Effective mass along ∇x from the ground state's density, in a square lattice with plane group p4mm

In the infinite continuum, H = −∇² + (∇²√ρ)/√ρ has ground state √ρ, where

ρ = 1 − 0.3 C₁ + 0.3 C₂ − 0.4 C₃ + 0.6 C₄
C₁ = cos x + cos y
C₂ = cos x cos y
C₃ = cos 2x cos y + cos x cos 2y
C₄ = cos 2x cos 2y

For small k along ∇x the lowest band is φ|k|². Bound φ = m/m*, which is also a mean-field condensate's superfluid fraction at this density.

Bounds are rounded outwards (lower ones down, upper ones up). Percentages come from the printed numbers.

For periodic u, the state √ρ exp(iκ(x + u)) has energy κ²J, where J = ⟨ρ|∇(x + u)|²⟩ is a mean over the cell. The best u is exact to order κ², so φ = min J. Subdivision and a term-by-term estimate prove 0.17 ≤ ρ ≤ 3.3, so φ ≥ 0.17. By Cauchy–Schwarz, any conserved current also gives a lower bound. A uniform one gives φ ≥ 1/⟨1/ρ⟩ ≥ 0.76, and straight streamlines (Leggett) the mean of each line's harmonic mean, φ ≥ 0.80. At fixed x, ρ averages to 1 − 0.3 cos x, so the best u(x) gives the harmonic mean of that, φ ≤ 0.96.

Any u has a residual r = ∇·ρ∇(x + u), and correcting it would lower J by exactly ⟨r (−∇·ρ∇)⁻¹ r⟩. Replacing ρ there by its extremes puts the minimum between J − R/0.17 and J − R/3.3, where R = ⟨r (−∇²)⁻¹ r⟩. These 19 waves are needed, with −∇²f = tf:

wave | t | mean square
f₁ = sin x | 1 | 1/2
f₂ = sin x cos y | 2 | 1/4
f₃ = sin 2x cos y | 5 | 1/4
f₄ = sin x cos 2y | 5 | 1/4
f₅ = sin 2x cos 2y | 8 | 1/4
f₆ = sin 2x | 4 | 1/2
f₇ = sin 3x | 9 | 1/2
f₈ = sin 3x cos y | 10 | 1/4
f₉ = sin x cos 3y | 10 | 1/4
f₁₀ = sin 3x cos 2y | 13 | 1/4
f₁₁ = sin 2x cos 3y | 13 | 1/4
f₁₂ = sin 4x | 16 | 1/2
f₁₃ = sin 4x cos y | 17 | 1/4
f₁₄ = sin x cos 4y | 17 | 1/4
f₁₅ = sin 3x cos 3y | 18 | 1/4
f₁₆ = sin 4x cos 2y | 20 | 1/4
f₁₇ = sin 4x cos 3y | 25 | 1/4
f₁₈ = sin 3x cos 4y | 25 | 1/4
f₁₉ = sin 4x cos 4y | 32 | 1/4

∇x·∇C₁ = −f₁, ∇x·∇C₂ = −f₂, ∇x·∇C₃ = −2 f₃ − f₄ and ∇x·∇C₄ = −2 f₅. So u = 0 has r = 0.3 f₁ − 0.3 f₂ + 0.8 f₃ + 0.4 f₄ − 1.2 f₅ and R = 0.3²×(1/2)/1 + 0.3²×(1/4)/2 + 0.8²×(1/4)/5 + 0.4²×(1/4)/5 + 1.2²×(1/4)/8 ≈ 0.1413, giving 0.16 ≤ φ ≤ 0.96, which gains nothing from below. Next vary u in f₁, f₂, f₃ and f₅.

−∇·(C₁∇f₁) = f₂ + f₆
−∇·(C₂∇f₁) = f₃
−∇·(C₃∇f₁) = (1/2) f₂ + f₅ + (3/2) f₈
−∇·(C₄∇f₁) = (1/2) f₄ + (3/2) f₁₀
−∇·(C₁∇f₂) = (1/2) f₁ + (3/2) f₃ + (3/2) f₄
−∇·(C₂∇f₂) = f₅ + (1/2) f₆
−∇·(C₃∇f₂) = (1/4) f₁ + (1/4) f₃ − (1/4) f₄ + (3/4) f₇ + (5/4) f₁₀ + (5/4) f₁₁
−∇·(C₄∇f₂) = (1/2) f₂ + (1/2) f₈ − (1/2) f₉ + (3/2) f₁₅
−∇·(C₁∇f₃) = (3/2) f₂ + 3 f₅ + 2 f₆ + (7/2) f₈
−∇·(C₂∇f₃) = (1/2) f₁ + f₄ + (3/2) f₇ + 2 f₁₀
−∇·(C₃∇f₃) = (1/4) f₂ + (5/4) f₈ + (5/4) f₉ + 2 f₁₂ + (9/4) f₁₅ + (5/2) f₁₆
−∇·(C₄∇f₃) = (7/4) f₁₃ + (11/4) f₁₇
−∇·(C₁∇f₅) = 3 f₃ + 3 f₄ + 5 f₁₀ + 5 f₁₁
−∇·(C₂∇f₅) = f₂ + 2 f₈ + 2 f₉ + 3 f₁₅
−∇·(C₃∇f₅) = (1/2) f₁ + (3/2) f₇ + (5/2) f₁₃ + (5/2) f₁₄ + (7/2) f₁₇ + (7/2) f₁₈
−∇·(C₄∇f₅) = 2 f₁₂ + 4 f₁₉

With coefficients c₁, c₂, c₃ and c₅, J = 1 − 0.3 c₁ + 0.15 c₂ − 0.4 c₃ + 0.6 c₅ + 0.5 c₁² − 0.25 c₁c₂ + 0.15 c₁c₃ − 0.2 c₁c₅ + 0.575 c₂² − 0.275 c₂c₃ + 0.15 c₂c₅ + 1.25 c₃² − 0.45 c₃c₅ + 2 c₅². Near its minimum, u = 0.25 f₁ − 0.03 f₂ + 0.12 f₃ − 0.12 f₅ has J ≈ 0.899 and
r = 0.0005 f₁ − 0.004 f₂ + 0.0005 f₃ + 0.1705 f₄ − 0.023 f₅ + 0.1515 f₆ − 0.135 f₇ + 0.417 f₈ + 0.123 f₉ − 0.492 f₁₀ − 0.195 f₁₁ + 0.24 f₁₂ − 0.246 f₁₃ − 0.12 f₁₄ + 0.243 f₁₅ + 0.12 f₁₆ − 0.366 f₁₇ − 0.168 f₁₈ + 0.288 f₁₉.
Then R ≈ 0.0216 (its largest parts being 22% from f₁₀, 20% from f₈ and 13% from f₆), so 0.77 ≤ φ ≤ 0.90. The best u has the symmetry of ∇x·∇ρ, and all such waves up to a cutoff give:

symmetrized waves in u | J ≤ | φ ≥ | φ ≤ | width/(1 − φ) | time
6 with t ≤ 8 | 0.895 | 0.798 | 0.890 | 76% | 1 ms
14 with t ≤ 17 | 0.885 | 0.861 | 0.884 | 19% | 0.9 ms
32 with t ≤ 40 | 0.8806 | 0.8767 | 0.8804 | 3.1% | 1 ms
71 with t ≤ 89 | 0.87971 | 0.87937 | 0.87970 | 0.27% | 1 ms
158 with t ≤ 200 | 0.879619 | 0.879603 | 0.879619 | 0.013% | 3 ms
351 with t ≤ 445 | 0.87961456 | 0.87961438 | 0.87961455 | 0.00014% | 12 ms

So 1.13686159 ≤ m*/m ≤ 1.13686182. Second order in ρ − 1 gives 1 − 0.1413, which is provably too low, by about 17% of 1 − φ.

Changing the modulation gives:

ρ | second order | certified φ
1 − 0.15 C₁ + 0.15 C₂ − 0.2 C₃ + 0.3 C₄ | 0.965 | [0.969, 0.970]
1 − 0.3 C₁ − 0.4 C₃ + 0.6 C₄ | 0.870 | [0.867, 0.868]
1 − 0.3 C₁ + 0.3 C₂ + 0.6 C₄ | 0.899 | [0.887, 0.888]